Three-index conditions on a few orbitals: the acrolein radical anion (H₂CCHCHO⁻) with its C1–C2–C3–O dihedral at 120°, (7e, 7o)

The model geometry is planar Cs, with these bond lengths in Å: C1–C2 1.40; C2–C3 1.42; C3–O 1.26; C1–H1 1.09; C1–H2 1.09; C2–H3 1.10; C3–H4 1.13. Angles: C3–C2–C1 127°, O–C3–C2 128°, H3–C2–C1 118°, H1–C1–C2 122°, H2–C1–C2 121°, H4–C3–C2 113°. Dihedrals: O–C3–C2–C1 180°, C3–C2–C1–H1 180°. From there the two halves turn rigidly about C2–C3, until the dihedral C1–C2–C3–O is 120°. H is the Coulomb Hamiltonian of 7 electrons in the 7 natural orbitals of a doublet CASSCF/6-31G solution, with 12 inner orbitals kept full. This finite model is defined by its integrals in double precision, and its lower bounds say nothing about the continuum.

Orbitals (main atomic weights):
1: σ(C2–C3); C2 2p 38%, C3 2p 32%
2: σ(C1–H2); H2 1s 46%, C1 2p 39%
3: π(C1–C2); C1 2p 49%, C2 2p 47%
4: π*(C3–O); C3 2p 43%, O 2p 25%, C1 2p 20%
5: π*(C1–C2); C2 2p 44%, C1 2p 30%
6: σ*(C1–H2); H2 1s 51%, C1 2p 26%
7: σ*(C2–C3); C2 2p 25%, C3 2s 24%, C3 2p 24%

The determinant Φ with occupations |2221000⟩ and unpaired spins up lies at −190.5928 hartree. E is H's lowest doublet eigenvalue, in millihartree (mEh) from there, and −E will be called the correlation energy. On which orbitals must T1 and T2′ be imposed to mend the DQG lower bound?

Energy bounds are rounded outwards (lower ones down, upper ones up). The gaps and percentages that follow come from the printed numbers.

⟨H⟩ is linear in the one- and two-electron density matrices (the moments), so its minimum under conditions that every state obeys is a lower bound, here certified in interval arithmetic. The minimizing moments are called the optimum. With annihilators a, occupations n = a†a and their total N, ⟨B†B⟩ ≥ 0 for any linear combination B of monomials aa (D), a†a† (Q) or a†a (G). For aaa (T1) or a†aa (T2), the three-electron terms cancel in ⟨B†B + BB†⟩ ≥ 0. T2′ is ⟨B†B + CC†⟩ ≥ 0, where C is of type a†aa and B adds single annihilators to it. With S_z = S = 1/2, the sum rules are ⟨X(N↑ − 4)⟩ = ⟨X(N↓ − 3)⟩ = ⟨XS₊⟩ = 0 for X = 1 or a†a.

Full CI (784 doublet functions) gives a state Ψ with the leading weights |2221000⟩ 0.930, |2201200⟩ 0.022, |2211100⟩ 0.016, |2021020⟩ 0.0073, |2202100⟩ 0.0071, |0221002⟩ 0.0043 and occupations 1.983, 1.980, 1.918, 1.003, 0.079, 0.020, 0.017. Ψ proves E ≤ −68.8571 and is numerically exact, so a lower bound's gap to that is its own slack. DQG gives E ≥ −73.94 in 2.6 s, a gap of 5.0829 mEh, or 7.4% of the correlation energy.

Restricted to k orbitals, T1 and T2′ are matrices with one row for each operator, or C(2k,3) + 2k C(2k,2) + 2k rows. The DQG optimum, with (uncertified) occupations 1.981, 1.978, 1.911, 1.004, 0.085, 0.023, 0.019, violates them by over 10⁻⁵ on 6 of the 21 pairs, 33 of the 35 triples and 35 of the 35 quadruples of orbitals. An eigenvalue is the least value of a condition's mean square over B with coefficients of norm 1. Each line below adds the conditions on one of the most violated sets to DQG, or on all sets of a size at once, as separate matrices.
orbitals | rows | lowest eigenvalue | E ≥ | DQG gap closed
{1,2} | 32 | −0.0013 | −73.93 | 0.2%
{2,7} | 32 | −0.00072 | −73.93 | 0.2%
{1,2,6} | 116 | −0.0018 | −73.88 | 1.2%
{3,6,7} | 116 | −0.0017 | −73.91 | 0.6%
{1,5,7} | 116 | −0.0016 | −73.86 | 1.6%
{2,3,5,6} | 288 | −0.0037 | −73.46 | 9.4%
{1,3,4,7} | 288 | −0.0036 | −73.59 | 6.9%
{1,3,5,7} | 288 | −0.0033 | −73.34 | 12%
{1,4,5,7} | 288 | −0.0025 | −73.64 | 5.9%
all pairs | 672 | – | −73.92 | 0.4%
all triples | 4060 | – | −73.58 | 7.1%

Now grow the best of those quadruples, 1 [σ(C2–C3)], 3 [π(C1–C2)], 5 [π*(C1–C2)] and 7 [σ*(C2–C3)], by adding each time the orbital that exposes the lowest eigenvalue. The DQG optimum violates T1 on the set. For B = a₇↑a₅↑a₁↑ (braces are anticommutators), {B†, B} = n₁↑n₅↑n₇↑ + (1−n₁↑)(1−n₅↑)(1−n₇↑) = 1 − n₁↑ − n₅↑ − n₇↑ + n₁↑n₅↑ + n₁↑n₇↑ + n₅↑n₇↑ has the mean 0.0004 in Ψ, but −0.0012 in that optimum.
The DQG optimum violates T2′ on the set. For B = a†₃↓a₇↑a₁↑, {B†, B} = n₁↑(1−n₃↓)n₇↑ + (1−n₁↑)n₃↓(1−n₇↑) = n₃↓ − n₁↑n₃↓ + n₁↑n₇↑ − n₃↓n₇↑ has the mean 0.0007 in Ψ, but −0.0009 in that optimum. With 288 rows on {1,3,5,7} (4.1 s), E ≥ −73.34: 12% of the DQG gap is closed.

Adding orbital 2, 4 or 6 would expose an eigenvalue of −0.0021, −0.0030 or −0.0024, so 4 [π*(C3–O)] is next. The previous optimum violates T1 on the enlarged set. Take B₁ = a₇↓a₇↑a₄↑ and B₂ = a₇↑a₄↓a₁↑.
rounded mean of | Ψ | optimum
{B₁†, B₁} = n₄↑n₇↑n₇↓ + (1−n₄↑)(1−n₇↑)(1−n₇↓) = 1 − n₄↑ − n₇↑ − n₇↓ + n₄↑n₇↑ + n₄↑n₇↓ + n₇↑n₇↓ | 0.01790 | 0.01761
{B₂†, B₂} = n₁↑n₄↓n₇↑ + (1−n₁↑)(1−n₄↓)(1−n₇↑) | 0.00122 | 0.00054
{B₁†, B₂} = −[n₇↑ + (1−n₇↑)]a†₄↑a†₇↓a₄↓a₁↑ = −a†₄↑a†₇↓a₄↓a₁↑ | 0.00298 | 0.00425
In the last column the cross term's size exceeds the Cauchy–Schwarz limit √(0.01761×0.00054) = 0.00308. For B = B₁ − 3B₂, ⟨B†B + BB†⟩ = 0.01761 + 9×0.00054 − 6×0.00425 = −0.00303, against 0.01100 in Ψ.
The previous optimum violates T2′ on the enlarged set. Take B₁ = a†₇↓a₅↑a₄↓ and B₂ = a†₁↑a₅↑a₄↑.
rounded mean of | Ψ | optimum
{B₁†, B₁} = n₄↓n₅↑(1−n₇↓) + (1−n₄↓)(1−n₅↑)n₇↓ = n₇↓ + n₄↓n₅↑ − n₄↓n₇↓ − n₅↑n₇↓ | 0.0236 | 0.0230
{B₂†, B₂} = (1−n₁↑)n₄↑n₅↑ + n₁↑(1−n₄↑)(1−n₅↑) | 0.0015 | 0.0003
{B₁†, B₂} = [n₅↑ + (1−n₅↑)]a†₁↑a†₄↓a₇↓a₄↑ = a†₁↑a†₄↓a₇↓a₄↑ | −0.0030 | −0.0042
In the last column the cross term's size exceeds the Cauchy–Schwarz limit √(0.0230×0.0003) = 0.0026. For B = B₁ + 4B₂, ⟨B†B + BB†⟩ = 0.0230 + 16×0.0003 − 8×0.0042 = −0.0058, against 0.0236 in Ψ. With 580 rows on {1,3,4,5,7} (5.3 s), E ≥ −72.64: 26% of the DQG gap is closed.

Adding orbital 2 or 6 would expose an eigenvalue of −0.0031 or −0.0027, so 2 [σ(C1–H2)] is next. The previous optimum violates T1 on the enlarged set. For B = a₇↑a₂↓a₁↑, {B†, B} = n₁↑n₂↓n₇↑ + (1−n₁↑)(1−n₂↓)(1−n₇↑) = 1 − n₁↑ − n₂↓ − n₇↑ + n₁↑n₂↓ + n₁↑n₇↑ + n₂↓n₇↑ has the mean 0.0010 in Ψ, but −0.0003 in that optimum.
The previous optimum violates T2′ on the enlarged set. Take B₁ = a†₂↑a₇↓a₁↓ and B₂ = a†₂↑a₇↓a₂↓.
rounded mean of | Ψ | optimum
{B₁†, B₁} = n₁↓(1−n₂↑)n₇↓ + (1−n₁↓)n₂↑(1−n₇↓) = n₂↑ − n₁↓n₂↑ + n₁↓n₇↓ − n₂↑n₇↓ | 0.0015 | 0.0005
{B₂†, B₂} = (1−n₂↑)n₂↓n₇↓ + n₂↑(1−n₂↓)(1−n₇↓) | 0.0017 | 0.0003
{B₁†, B₂} = [(1−n₂↑)n₇↓ − n₂↑(1−n₇↓)]a†₁↓a₂↓ = −(n₂↑ − n₇↓)a†₁↓a₂↓ | −0.0002 | −0.0010
In the last column the cross term's size exceeds the Cauchy–Schwarz limit √(0.0005×0.0003) = 0.0004. For B = B₁ + B₂, ⟨B†B + BB†⟩ = 0.0005 + 0.0003 − 2×0.0010 = −0.0012, against 0.0028 in Ψ. With 1,024 rows on {1,2,3,4,5,7} (12 s), E ≥ −71.84: 41% of the DQG gap is closed.

Orbital 6 [σ*(C1–H2)] comes last. With 1,652 rows on {1,2,3,4,5,6,7} (36 s), E ≥ −68.9457: 98% of the DQG gap is closed, and 0.0886 mEh (0.13% of the correlation energy) is left.